Order of two Bloch levels at Γ in a rectangular lattice with plane group p2gg

A particle in the infinite continuum has H = −∇² + V, with

V = 0.8 C₁ − 0.4 C₂
C₁ = cos x cos y
C₂ = sin x sin 2y

The coordinates are the phases bᵢ·r of the cell's reciprocal basis, so ∇² = ∂x² + 0.75∂y², with energies in units of ħ²b₁²/2m. Reciprocal vectors G = (h, j) have integer entries, and |G|² = h² + 0.75j².

At Bloch vector k = (0, 0), sector A is even under (x, y) → (−x, −y), and odd under (−x + π, y + π). Sector B is even under (x + π, −y + π), and odd under (−x + π, y + π). Bound their lowest levels, E_A and E_B, and Δ = E_B − E_A.

Bounds are rounded outwards (lower ones down, upper ones up). Percentages and bounds on Δ come from the printed numbers.

Term by term V ≥ −(0.8×1 + 0.4×1) = −1.2, and subdividing the cell proves V ≥ v = −0.801.

Sector A has symmetrized waves of kinetic energy 0.75, 1, 1.75, …, of which seven are needed.

function | kinetic energy t | mean square
f₁ = cos y | 0.75 | 1/2
f₂ = cos x | 1 | 1/2
f₃ = sin x sin y | 1.75 | 1/4
f₄ = cos x cos 2y | 4 | 1/4
f₅ = cos 2x cos y | 4.75 | 1/4
f₆ = sin 2x sin 2y | 7 | 1/4
f₇ = sin x sin 3y | 7.75 | 1/4

C₁f₁ = (1/2) f₂ + (1/2) f₄
C₂f₁ = (1/2) f₃ + (1/2) f₇
Vf₁ = 0.4 f₂ − 0.2 f₃ + 0.4 f₄ − 0.2 f₇
C₁f₂ = (1/2) f₁ + (1/2) f₅
C₂f₂ = (1/2) f₆
Vf₂ = 0.4 f₁ + 0.4 f₅ − 0.2 f₆

So f₁ has energy θ = 0.75, and squared couplings (after normalization) w₂ = 0.4² = 0.16, w₃ = 0.2²/2 = 0.02, w₄ = 0.4²/2 = 0.08 and w₇ = 0.2²/2 = 0.02. Orthogonal to f₁ and f₂, H ≥ t + v ≥ 1.75 − 0.801 = 0.949. So E = 0.401 is a lower bound if the Schur complement of H − E on f₁ and f₂ is nonnegative. Each other function lowers that by at most the product of its couplings over t + v − E, which leaves 1/2 × [[a, b], [b, c]], with
a = 0.349 − 0.02/0.548 − 0.08/2.798 − 0.02/6.548 ≥ 0.2808
c = 0.599 − 0.08/3.548 − 0.02/5.798 ≥ 0.573
b = 0.4
As a > 0 and ac ≥ b², E_A ≥ 0.401. From above, f₁ + u f₂ has energy (0.75 + 0.8 u + u²)/(1 + u²), and u = −0.74 gives E_A ≤ 0.456.

Sector B starts at t = 0.75, 1.75, 4, …, of which nine are needed.

function | t | mean square
g₁ = sin y | 0.75 | 1/2
g₂ = sin x cos y | 1.75 | 1/4
g₃ = sin 2x | 4 | 1/2
g₄ = cos x sin 2y | 4 | 1/4
g₅ = cos 2x sin y | 4.75 | 1/4
g₆ = sin 3y | 6.75 | 1/2
g₇ = sin x cos 3y | 7.75 | 1/4
g₈ = cos 2x sin 3y | 10.75 | 1/4
g₉ = sin 2x cos 4y | 16 | 1/4

C₁g₁ = (1/2) g₄
C₂g₁ = (1/2) g₂ − (1/2) g₇
Vg₁ = −0.2 g₂ + 0.4 g₄ + 0.2 g₇
C₁g₄ = (1/4) g₁ + (1/4) g₅ + (1/4) g₆ + (1/4) g₈
C₂g₄ = (1/4) g₃ − (1/4) g₉
Vg₄ = 0.2 g₁ − 0.1 g₃ + 0.2 g₅ + 0.2 g₆ + 0.2 g₈ + 0.1 g₉

Here θ = 0.75, and w₂ = 0.2²/2 = 0.02, w₄ = 0.4²/2 = 0.08 and w₇ = 0.2²/2 = 0.02. Keeping g₁ and g₄, with E = 0.654 below 1.75 − 0.801:
a = 0.096 − 0.02/0.295 − 0.02/6.295 ≥ 0.025
c = 1.673 − 0.01/2.545 − 0.02/3.295 − 0.04/5.295 − 0.02/9.295 − 0.005/14.545 ≥ 1.6529
b = 0.2
As a > 0 and ac ≥ b², E_B ≥ 0.654. From above, g₁ + u g₄ has energy (0.75 + 0.4 u + 2 u²)/(1 + 0.5 u²), and u = −0.12 gives E_B ≤ 0.726.

So far 0.198 ≤ Δ ≤ 0.325, which already puts A lower. Now let P project on a sector's n functions of least kinetic energy, listed above or not. Ritz's upper bound ignores the rest. Schur's lower bound keeps the couplings to them, but lowers V to −0.801 among them. Aronszajn's lowers W = V + 0.801 ≥ 0 to WP(PWP)⁻¹PW, and also bounds the second level, which Temple's inequality needs.

sector | n | Ritz (upper) | Schur | Aronszajn | Temple | (upper − best lower)/splitting | time
A | 1 | 0.75 | −0.03 | 0.13 | −3.22 | 220% | 4 ms
A | 3 | 0.446 | 0.416 | 0.418 | 0.320 | 10% | 3 ms
A | 7 | 0.4232 | 0.4211 | 0.4211 | 0.4068 | 0.75% | 4 ms
A | 16 | 0.42134708 | 0.42134647 | 0.42134648 | 0.42133343 | 0.00021% | 4 ms
B | 1 | 0.750 | 0.648 | 0.658 | 0.321 | 33% | 3 ms
B | 4 | 0.7058 | 0.7021 | 0.7021 | 0.6837 | 1.3% | 4 ms
B | 9 | 0.702598 | 0.702583 | 0.702583 | 0.702408 | 0.0053% | 4 ms
B | 20 | 0.70258471 | 0.70258450 | 0.70258451 | 0.70258065 | 7.1×10⁻⁵% | 4 ms

Hence 0.28123743 ≤ Δ ≤ 0.28123823, and A is lower. Among all the levels at this k (uncertified), E_A is band 2 and E_B is band 3.

First-order perturbation theory gives Δ = 0, missing the splitting. Second order gives 0.75 − 0.16/0.25 − 0.02/1 − 0.08/3.25 − 0.02/7 ≈ 0.0625275 for A, which is provably too low, by about 128% of |Δ|. For B it gives 0.75 − 0.02/1 − 0.08/3.25 − 0.02/7 ≈ 0.7025275, which is provably too low, by about 0.020% of |Δ|.

Against E_B ≈ 0.702584516 (from a more precise calculation), at n = 9 the Ritz value, 0.702597515, is 0.000012999 too high and the Schur bound, 0.702583779, is 0.000000737 too low. The omitted part of the state has mean kinetic energy 15 and mean potential −0.03 (uncertified), where the bound assumes −0.801. Giving every omitted function the least of their kinetic energies, 10.75, makes the Schur bound 0.702576720, which multiplies its error by 11. Using the floor −1.2 instead makes the Schur bound 0.702583365, which multiplies its error by 1.6.